A correlation in the Blume–Emery–Griffiths model on the martini lattice

The infinite martini lattice has sites A, B, C and D in each cell (x,y). The bonds are A–B, A–C, A–D(0,−1), B–C, B–D(−1,0), C–D and their translates, where a bare letter means cell 0. Each site has a spin σ = +1, 0 or −1. The Boltzmann weight has a factor 2^(σᵢσⱼ) · (3/2)^(σᵢ²σⱼ²) for each bond and (1/5)^(σᵢ²) for each site. Bound ⟨σᵢ²σⱼ²⟩ on sites B and C, averaged over the lattice's symmetries, in any periodic Gibbs state.

Bounds are rounded outwards (lower ones down, upper ones up), and the gaps between them come from the printed numbers.

Averaging over lattice symmetries and reversing all spins keeps a state Gibbs. In a Gibbs state any finite set of free sites has Boltzmann probabilities given its boundary (the Dobrushin–Lanford–Ruelle equations), but the boundary's distribution is unknown. So any quantity's average lies between its least and greatest conditional mean, and terms that average to zero by symmetry may be added to it first. The tables give these conditional means, with one boundary state for each distinct row of means, and in each ⟨X⟩ is the wanted average.

Let site 0 = A be free, with the boundary 1 = B, 2 = C, 3 = D(0,−1). Take X = (σ₀²σ₁² + σ₀²σ₂²)/2, Y = σ₀², V = (σ₁² + σ₂²)/2 and W = σ₁²σ₂². By symmetry ⟨Y⟩ = ⟨V⟩ and ⟨X⟩ = ⟨W⟩.
boundary | odds +:0:− | X | Y | V | W | X + (3/5)(Y − V) − (1/43)(X − W) | X + (7/5)(Y − V) + (1/6)(X − W)
+++ | 1728:320:27 | 351/415 | 351/415 | 1 | 1 | 0.757 | 3761/6225
++0 | 144:80:9 | 153/233 | 153/233 | 1 | 1 | 0.459 | 0.119
++− | 108:80:27 | 27/43 | 27/43 | 1 | 1 | 0.413 | 0.045
+0+ | 144:80:9 | 153/466 | 153/233 | 1/2 | 0 | 0.415 | 0.602
+00 | 12:20:3 | 3/14 | 3/7 | 1/2 | 0 | 501/3010 | 0.150
+0− | 9:20:9 | 9/38 | 9/19 | 1/2 | 0 | 0.216 | 0.239
+−0 | 9:20:9 | 9/19 | 9/19 | 1 | 1 | 0.170 | −0.351
00+ | 12:20:3 | 0 | 3/7 | 0 | 0 | 0.257 | 0.600
000 | 1:5:1 | 0 | 2/7 | 0 | 0 | 0.171 | 0.400
X + (3/5)(Y − V) − (1/43)(X − W) is least at +00, so ⟨X⟩ ≥ 501/3010. X + (7/5)(Y − V) + (1/6)(X − W) is greatest at +++, so ⟨X⟩ ≤ 3761/6225.

Let sites 0 = D(0,−1) and 1 = A be free, with the boundary 2 = B(1,−1), 3 = C(0,−1), 4 = B, 5 = C. Take X = (σ₁²σ₄² + σ₁²σ₅²)/2, Y = σ₁², V = (σ₄² + σ₅²)/2 and W = σ₄²σ₅². By symmetry ⟨Y⟩ = ⟨V⟩ and ⟨X⟩ = ⟨W⟩.
boundary | X | Y | V | W | X + (2/3)(Y − V) | X + (9/7)(Y − V) + (4/15)(X − W)
++++ | 0.804356 | 0.804356 | 1 | 1 | 0.674 | 0.50064
+++0 | 0.29792 | 0.59584 | 1/2 | 0 | 0.362 | 0.5006
+++− | 0.58628 | 0.58628 | 1 | 1 | 0.310 | −0.056
++00 | 0 | 0.3864 | 0 | 0 | 0.258 | 0.497
++0− | 0.235114 | 0.470229 | 1/2 | 0 | 0.21527 | 0.260
++−− | 0.6565 | 0.6565 | 1 | 1 | 0.428 | 0.123
+0++ | 0.757 | 0.757 | 1 | 1 | 0.595 | 0.380
+0+0 | 0.269 | 0.537 | 1/2 | 0 | 0.294 | 0.388
+0+− | 99/179 | 99/179 | 1 | 1 | 0.255 | −0.141
+000 | 0 | 11/31 | 0 | 0 | 0.237 | 0.456
+00− | 0.237 | 0.474 | 1/2 | 0 | 0.220 | 0.267
+0−− | 0.68168 | 0.68168 | 1 | 1 | 0.469 | 0.188
+−++ | 0.730 | 0.730 | 1 | 1 | 0.550 | 0.311
+−+0 | 0.257 | 0.515 | 1/2 | 0 | 0.267 | 0.345
+−+− | 387/691 | 387/691 | 1 | 1 | 0.267 | −0.123
+−00 | 0 | 43/119 | 0 | 0 | 0.241 | 0.465
00++ | 153/217 | 153/217 | 1 | 1 | 0.508 | 0.247
00+0 | 15/62 | 15/31 | 1/2 | 0 | 0.231 | 0.286
00+− | 9/17 | 9/17 | 1 | 1 | 0.216 | −0.201
0000 | 0 | 1/3 | 0 | 0 | 0.222 | 0.429
X + (2/3)(Y − V) is least at ++0−, so ⟨X⟩ ≥ 0.2152. X + (9/7)(Y − V) + (4/15)(X − W) is greatest at ++++, so ⟨X⟩ ≤ 0.5007.

Let sites 0 = D(−1,0), 1 = A and 2 = B be free, with the boundary 3 = A(−1,1), 4 = C(−1,0), 5 = C, 6 = D(0,−1). Take X = σ₁²σ₂², Y = σ₁σ₂, V = (σ₁σ₅ + σ₂σ₅)/2 and W = σ₁σ₅. By symmetry ⟨Y⟩ = ⟨V⟩ and ⟨Y⟩ = ⟨W⟩.
boundary | X | Y | V | W | X + (3/4)(Y − V) + (3/13)(Y − W) | X − (1/7)(Y − V) + (Y − W)
++++ | 0.6328 | 0.5827 | 0.7206 | 0.7474 | 0.491 | 0.488
+++0 | 0.4539 | 0.3818 | 0.5363 | 0.4581 | 0.320 | 0.400
+++− | 0.424 | 0.255 | 0.378 | 0.207 | 0.343 | 0.490
++0+ | 0.2995 | 0.2212 | 0 | 0 | 0.516 | 0.489
++00 | 0.189 | 0.113 | 0 | 0 | 0.300 | 0.286
++0− | 0.241 | 0.099 | 0 | 0 | 0.338 | 0.326
++−+ | 0.349517 | 0.209710 | 0.094838 | 0.051905 | 0.472 | 0.49091
++−0 | 0.3401 | 0.2337 | 0.2955 | 0.3463 | 0.268 | 0.236
++−− | 0.4865 | 0.3520 | 0.5176 | 0.6714 | 0.289 | 0.191
+0++ | 0.5854 | 0.5235 | 0.6716 | 0.7288 | 0.427 | 0.401
+0+0 | 0.414 | 0.339 | 0.476 | 0.430 | 0.290 | 0.343
+0+− | 0.3903 | 0.2342 | 0.3079 | 0.1685 | 0.350 | 0.467
+00+ | 0.266 | 0.179 | 0 | 0 | 0.442 | 0.419
+000 | 11/63 | 11/105 | 0 | 0 | 0.277 | 0.264
+00− | 0.2371 | 0.1215 | 0 | 0 | 0.356 | 0.341
+0−+ | 0.352 | 0.211 | 0.172 | 0.094 | 0.408 | 0.463
+0−0 | 0.357 | 0.267 | 0.361 | 0.376 | 0.261 | 0.261
+0−− | 0.512 | 0.411 | 0.574 | 0.692 | 0.325 | 0.254
+−++ | 0.558 | 0.478 | 0.631 | 0.714 | 0.389 | 0.344
+−+0 | 0.392 | 0.310 | 0.427 | 0.407 | 0.282 | 0.312
+−+− | 0.377 | 0.226 | 0.248 | 0.136 | 0.381 | 0.470
+−0+ | 0.256 | 0.153 | 0 | 0 | 0.406 | 0.387
+−00 | 0.1775 | 0.1065 | 0 | 0 | 0.282 | 0.269
00++ | 405/757 | 0.4586 | 0.6174 | 0.7082 | 0.358 | 0.308
00+0 | 0.3736 | 0.2950 | 0.4130 | 0.3999 | 0.2609 | 0.286
00+− | 0.3580 | 0.2148 | 0.2355 | 0.1289 | 0.362 | 0.447
000+ | 5/21 | 1/7 | 0 | 0 | 0.378 | 0.361
0000 | 15/91 | 9/91 | 0 | 0 | 0.262 | 0.250
X + (3/4)(Y − V) + (3/13)(Y − W) is least at 00+0, so ⟨X⟩ ≥ 0.2609. X − (1/7)(Y − V) + (Y − W) is greatest at ++−+, so ⟨X⟩ ≤ 0.4910.

Using every such identity gives a linear program for the boundary states' probabilities. Each row below adds one set of free sites, which replaces any that it contains. Gaps are relative to |⟨σᵢ²σⱼ²⟩ − 4/9|, the distance from random states, which is 0.106 at the last row's midpoint.
region added | unknowns | ⟨σᵢ²σⱼ²⟩ ≥ | ⟨σᵢ²σⱼ²⟩ ≤ | gap | time
each single site | 16 | 0.237 | 0.484 | 233% | 0.01 s
A, B | 16 | 0.273 | 0.432 | 150% | <0.01 s
D(0,−1), A | 35 | 0.280 | 0.428 | 140% | 0.01 s
A, B, C | 31 | 0.289 | 0.428 | 131% | 0.01 s
D(−1,0), A, B | 47 | 0.304 | 0.377 | 69% | 0.02 s
D(−1,0), A, B, C | 25 | 0.312 | 0.377 | 61% | 0.01 s
D(0,−1), D(−1,0), A, B, C | 70 | 0.321 | 0.362 | 39% | 0.07 s
D(0,−1), A(1,−1), B(1,−1), A, B, C | 192 | 0.327 | 0.349 | 21% | 1 s
D(0,−1), A(1,−1), B(1,−1), C(1,−1), A, B, C | 140 | 0.328 | 0.349 | 20% | 2 s

In row 6, the range is [0.254, 0.516] from one region and its own symmetries alone, [0.309, 0.396] with identities between single sites and [0.312, 0.377] with those between pairs. The largest shifts, in total variation, that each neighbour alone can cause in a site's distribution sum to as much as 3×3375/8854 ≈ 1.14, so Dobrushin's criterion does not apply. With the weight 2^(σᵢσⱼ) changed to w^(σᵢσⱼ), row 6 gives [0.193, 0.195] at w = 5/4, [0.222, 0.228] at w = 3/2, [0.521, 0.791] at w = 3 and [0.766, 0.971] at w = 5.